Ground state of 19 particles with the Coulomb repulsion 1/r on a cone

19 identical classical particles lie on the cone z = 4ρ, ρ ≤ 1 (ρ is the distance from the z axis). Each of the 171 pairs adds v = 1/r, with r the straight-line distance. Enclose the lowest energy E₀ over all configurations.

Bounds, including the cost of any other n, are rounded outwards (lower ones down, upper ones up). Gaps come from the printed bounds.

The tangent in r² at r = 3.09 gives v ≥ 0.48543 − 0.016948r² (rounded outwards). All points lie in a ball of squared radius 289/64, so Σ_pairs r² ≤ 104329/64, and E₀ ≥ 55.3. A regular 19-gon at ρ = 1 has the distances 0.329, 0.649, 0.952, 1.228, 1.471, 1.674, 1.832, 1.939, 1.993. Unrounded, they give v = 3.038, 1.540, 1.051, 0.8141, 0.6796, 0.5973, 0.5460, 0.5158, 0.5017, so E₀ ≤ 176.4.

The best of 600 numerical descents (point group Cs), with its particles grouped by place on the meridian, and with distances and energies from the unrounded positions:
particles | ρ | z | azimuths φ (°) | nearest r | Σv within
1 | 0 | 0 | – | 0.432 | 0
1 | 0.105 | 0.419 | 180 | 0.432 | 0
1 | 0.221 | 0.885 | 0 | 0.569 | 0
1 | 0.316 | 1.262 | 180 | 0.656 | 0
2 | 0.457 | 1.827 | 67 293 | 0.842 | 1.19
1 | 0.609 | 2.438 | 180 | 1.01 | 0
3 | 0.7 to 0.73 | 2.8 to 2.93 | 0 99 261 | 1.01 to 1.09 | 2.52
9 | 1 | 4 | 0 40 80 121 160 200 239 280 320 | 0.67 to 0.69 | 29.93
Pairs between rows add 71.76. The total, verified and rounded up, gives E₀ ≤ 105.40.

Let K(x, x′) = Σ_m K_m(s, s′) cos m(φ − φ′), s being the place on the meridian. If each K_m is a positive semidefinite form in a few functions of s, then Σ_ij K, with i = j included, is a sum of squares. Subtracting it and sharing the one-body terms among the pairs gives E₀ ≥ 171 min [v − 2K(x, x′) + W(x) + W(x′)] with W = −K(x, x)/18. With functions adapted to the trial configuration above, a semidefinite program picks K at sampled positions, and the minimum is then bounded rigorously on small cells that cover all positions. Its dual, the relaxed optimum, is a pair distribution that no configuration need have. The table gives its (uncertified) particle count and mean z in zones cut midway between the rows above. Gaps are relative to 19a|v′(a)| = 27.8, with a = 0.683 the median nearest distance.
functions for m = 0, 1, … | relaxed optimum | lower bound | gap | seconds
5 2 1 | 3.04 at ≈0, 0.02 at 0.42, 0.56 at 0.92, 2.35 at 1.4, 0.79 at 1.91, 0.64 at 2.38, 1.48 at 2.8, 10.12 at 3.95 | 93.4 | 43% | 4.4
8 4 2 1 | 1.97 at ≈0, 0.31 at 0.59, 1.63 at 0.9, 0.22 at 1.18, 1.95 at 1.81, 1.84 at 2.5, 1.25 at 2.95, 9.83 at 3.99 | 100.90 | 16% | 4.9
10 7 5 3 2 1 | 1.55 at ≈0, 0.3 at 0.5, 1.54 at 0.77, 0.43 at 1.29, 2.26 at 1.75, 0.73 at 2.42, 3.01 at 2.83, 9.18 at 3.99 | 104.11 | 4.6% | 6.2
13 11 8 7 5 3 2 1 1 | 1.14 at ≈0, 1.18 at 0.49, 0.79 at 1, 1.12 at 1.28, 2.05 at 1.89, 0.78 at 2.49, 3.05 at 2.9, 8.89 at 4 | 105.05 | 1.3% | 14
13 12 12 11 10 8 6 5 3 2 1 1 | 1.12 at ≈0, 1.12 at 0.48, 0.9 at 0.97, 1.09 at 1.31, 1.94 at 1.88, 0.82 at 2.42, 3.12 at 2.9, 8.89 at 4 | 105.08 | 1.2% | 21

A harmonic costs nothing on a thin ring where its own sum vanishes. On the trial's largest row, the unrounded angles give Σ_ij cos m(φ − φ′) = 0.0006, 0.004, 0.0009, 0.0005, 0.001, 0.003, 0.05, 0.04, 80.72, 0.06, 0.12 for m = 1 to 11. Most of the best kernel's gap of 0.32 is lost in passing from sampled positions to whole cells.

The number n of particles with z < 3.5 is 10 in the trial and 10.11 in the best kernel's relaxed optimum. Once n is fixed, pairs with two, one or no particles there can have separate minima. For n = 10 a new kernel gives 45 × 0.61119 + 90 × 0.61456 + 36 × 0.62262 ≥ 105.22. One more kernel is made for n = 0 to 9 together and one for n = 11 to 19 together (28 s in all), and each n takes the best bound from any kernel, the earlier ones included:
n | E, at least
0 to 7 | 107.30
8 | 106.50
9 | 105.72
10 | 105.22
11 | 105.48
12 | 106.07
13 to 19 | 106.64
Every ground state thus has n = 10, and any other n costs at least 0.08 more. In all, 105.22 ≤ E₀ ≤ 105.40, a gap of 0.65% against the tangent's 180%.